Bounds from closed walks for the attractive Hubbard model on a chain with four-rings and five sites per cell at n = 1

Spin-½ electrons move on an infinite one-dimensional lattice with sites A, B, C, D and E in each cell. Each cell's bonds, with the far end's cell offset in brackets, are of four types:
  α: A–B, A–D
  β: A–C, A–E(1)
  γ: B–E, D–E, B–C(1), D–C(1)
  δ: C–E
Coordination numbers are 4 for A, C and E, and 3 for B and D.

  H = −Σ_bonds t T_ij + Σ_sites U d_i,

with T_ij = Σ_σ (c†_iσ c_jσ + h.c.), n_i = n_i↑ + n_i↓ and d_i = n_i↑ n_i↓. Here t = 1 and U = −8. There is n = 1 electron per site, and e is the ground-state energy per site. What do closed walks prove about e and ⟨d⟩?

Bounds are rounded outwards (lower ones down, upper ones up). Gaps come from the printed bounds, as does the percentage after “at least”, which is rounded down.

The Langer–Mattis bound. The lattice is bipartite, so averaging over particle–hole conjugation makes every ⟨n_iσ⟩ = ½. Then b_iσ = (2n_i,−σ − 1)c_iσ has {b, b†} = 1 and ⟨{c, b†}⟩ = 0, so c and b obey Pauli's principle as two orbitals would. Since d = (c†b + b†c)/4 + n_σ/2, H is quadratic in them apart from U/4 per site, and a level ε of the hopping matrix gives the block [[ε, −1], [−1, 0]] for each spin. Filling the negative levels gives
  e ≥ −2 − avg √(ε² + 4),
where avg is the mean over that matrix's spectrum. The Fermi sea in a staggered potential ±Δ, averaged over its sign, has ⟨d_i⟩ = ¼ + m_i², m_i being its staggered shift of ⟨n_i↑⟩. With |U|m² ≥ 2Δm − Δ²/|U|,
  e ≤ −2 + Δ²/8 − avg √(ε² + Δ²).

At wave number k the levels solve ε⁵ − 9ε³ + (14 cos k)ε² − (2 + 4 cos 2k)ε = 0. Let w count the walks of j steps to each site. Then Σw², averaged over the start, is M_2j = avg ε^2j.
  From A, by j:
    1: 1 on B, C, D, E(1). Σw² = 4.
    2: 4 on A; 3 on E, C(1); 1 on B(−1), D(−1), B(1), D(1). Σw² = 38.
    3: 10 on B, D; 9 on C, E(1); 5 on A(−1), A(1); 2 on E(−1), C(2). Σw² = 420.
    4: 38 on A; 34 on E, C(1); 16 on B(−1), D(−1), B(1), D(1); 7 on C(−1), E(2); 2 on A(−2), A(2). Σw² = 4886.
    5: 106 on B, D; 104 on C, E(1); 73 on A(−1), A(1); 41 on E(−1), C(2); 9 on B(−2), D(−2), B(2), D(2); 2 on C(−2), E(3). Σw² = 58456.
    6: 420 on A; 389 on E, C(1); 218 on B(−1), D(−1), B(1), D(1); 132 on C(−1), E(2); 61 on A(−2), A(2); 20 on E(−2), C(3); 2 on B(−3), D(−3), B(3), D(3). Σw² = 712244.
  From B (and likewise D), by j:
    1: 1 on A, E, C(1). Σw² = 3.
    2: 3 on B, D; 2 on C, E(1); 1 on A(−1), A(1). Σw² = 28.
    3: 10 on A; 9 on E, C(1); 3 on B(−1), D(−1), B(1), D(1); 1 on C(−1), E(2). Σw² = 300.
    4: 28 on B, D; 25 on C, E(1); 16 on A(−1), A(1); 7 on E(−1), C(2); 1 on B(−2), D(−2), B(2), D(2). Σw² = 3432.
    5: 106 on A; 97 on E, C(1); 48 on B(−1), D(−1), B(1), D(1); 25 on C(−1), E(2); 9 on A(−2), A(2); 2 on E(−2), C(3). Σw² = 40690.
    6: 300 on B, D; 299 on C, E(1); 218 on A(−1), A(1); 130 on E(−1), C(2); 36 on B(−2), D(−2), B(2), D(2); 11 on C(−2), E(3); 2 on A(−3), A(3). Σw² = 493084.
  From C (and likewise E), by j:
    1: 1 on B(−1), D(−1), A, E. Σw² = 4.
    2: 4 on C; 3 on A(−1); 2 on E(−1), B, D; 1 on E(1). Σw² = 38.
    3: 11 on E; 9 on B(−1), D(−1), A; 5 on C(−1), C(1); 2 on A(−2); 1 on B(1), D(1). Σw² = 420.
    4: 38 on C; 34 on A(−1); 25 on E(−1), B, D; 16 on E(1); 7 on B(−2), D(−2), A(1); 2 on C(−2), C(2). Σw² = 4886.
    5: 122 on E; 104 on A; 97 on B(−1), D(−1); 73 on C(−1), C(1); 41 on A(−2); 25 on B(1), D(1); 16 on E(−2); 9 on E(2); 2 on B(−3), D(−3), A(2). Σw² = 58456.
Carried on to j = 6, this gives M_2 = (4 + 2 × 3 + 2 × 4)/5 = 3.6, M_4 = (38 + 2 × 28 + 2 × 38)/5 = 34, M_6 = (420 + 2 × 300 + 2 × 420)/5 = 372, M_8 = (4886 + 2 × 3432 + 2 × 4886)/5 = 4304.4, M_10 = 51349.6 and M_12 = 624580.

In x = ε², the square root has negative even derivatives and positive odd ones. So Gauss's quadrature overestimates its mean, and Radau's, with an extra node at x = 0, underestimates it.
  One Gauss node, at M_2: e ≥ −2 − √(3.6 + 4) ≥ −4.7569.
  One Radau node, at M_4/M_2 = 85/9 with weight M_2²/M_4 = 162/425, and Δ = 3.6: −2 + 1.62 − (263/425) × 3.6 − (162/425)√(85/9 + 12.96) gives e ≤ −4.4120.
More nodes are zeros of the orthogonal polynomials P_(j+1) = εP_j − a_j P_(j−1), with a_j = 3.6, 263/45, 5725/2367, ≈3.6819, ≈3.2689, ≈3.2411. Numbers marked ≈ are rounded from exact fractions, which the later steps use. An equation with ≈ has rounded coefficients, and the nodes solve the exact one. Each sum is of weight × square root, and its bound is certified from unrounded values.
  Gauss, to M_6: 263x² − 3120x + 2290 = 0 at 0.78606 and 11.07706; 0.72656 × 2.18771 + 0.27344 × 3.88292 ≈ 2.65125, so e ≥ −4.6513.
  Radau, to M_8, Δ = 3.6: 1145x² − 17799x + 49785 = 0 at 3.65773 and 11.88725; 0.49490 × 3.60000 + 0.29215 × 4.07649 + 0.21295 × 4.98470 ≈ 4.03408, so e ≤ −4.4140.
  Gauss, to M_10: x³ − 18.814x² + 82.26x − 28.463 ≈ 0 at 0.37805, 6.10669 and 12.32917; 0.62692 × 2.09238 + 0.19876 × 3.17910 + 0.17432 × 4.04094 ≈ 2.64805, so e ≥ −4.6481.
  Radau, to M_12, Δ = 3.6: x³ − 22.055x² + 132.64x − 169.39 ≈ 0 at 1.74147, 7.72938 and 12.58420; 0.41174 × 3.60000 + 0.27863 × 3.83425 + 0.16101 × 4.54856 + 0.14862 × 5.05413 ≈ 4.03411, so e ≤ −4.4141.
Walks of 16, 24 or 32 steps give −4.6479 ≤ e ≤ −4.4141, in <0.1 s. By Radau's rule the lower formula is at most −4.6478.

Anderson's bound instead spreads one cell of H − μN over equivalent terms of an operator h on the sites A0 B0 C0 D0 E0 C1, numbered from 1, and takes its lowest level over all particle numbers. Sites are named by position, so B1 is site B of cell 1. The best weights, at μ = −4, round to
  h = −2(T_12 + T_14)/2 − 2 T_13 − 2.52(T_25 + T_45)/2 − 1.48(T_26 + T_46)/2 − T_35 − 8 d_1 − 16(d_2 + d_4)/2 − 11.37 d_3 − 5.05 d_5 + 0.42 d_6 + 4 n_1 + 8(n_2 + n_4)/2 + 5.69 n_3 + 2.52 n_5 − 0.21 n_6.
With 0, 1, 2, … electrons the lowest levels are about 0.00, −0.59, −2.30, −2.64, −3.30, −3.45, −3.553, −3.44, −3.30, −2.64, −2.30, −0.59, 0.00. The proved minimum gives e ≥ [−3.5527 − 4 × 5]/5 ≥ −4.7106. A separate certificate, not shown, has less rounded coefficients, and its own minimum over all particle numbers gives −4.7105.
Below, U varies, and the best bounds' gap is relative to U/2 minus the upper bound.
U | Langer–Mattis | cluster | upper bound | gap
−2 | −2.0962 | −2.2986 | −1.9713 | 13%
−4 | −2.8983 | −3.0368 | −2.6931 | 30%
−8 | −4.6479 | −4.7105 | −4.4141 | 56%
−16 | −8.3995 | −8.4143 | −8.2200 | 82%
−32 | −16.2174 | −16.2186 | −16.1118 | 94%
The cluster is better in no row. At large |U| the two formulas tend to U/2 − 7.2/|U| and U/2 − 3.6/|U|.

At U = −8, a matrix-product state of bond dimension 100 improves the upper bound to −4.4704, so at least 24% of the gap between the two 32-step bounds lies on the upper side. Thus −4.6479 ≤ e ≤ −4.4704. The lower bound comes from walks of 32 steps, by a separate certificate that is not shown. Since e is concave in U with slope ⟨d⟩, the chord to U = −2 gives ⟨d⟩ ≥ (−2.0962 + 4.4704)/6 ≥ 0.395, and that to U = −32 gives ⟨d⟩ ≤ (−4.4704 + 16.2174)/24 ≤ 0.490. Uncertified, the lower formula's slope is 0.453, and the best trial state has 0.455.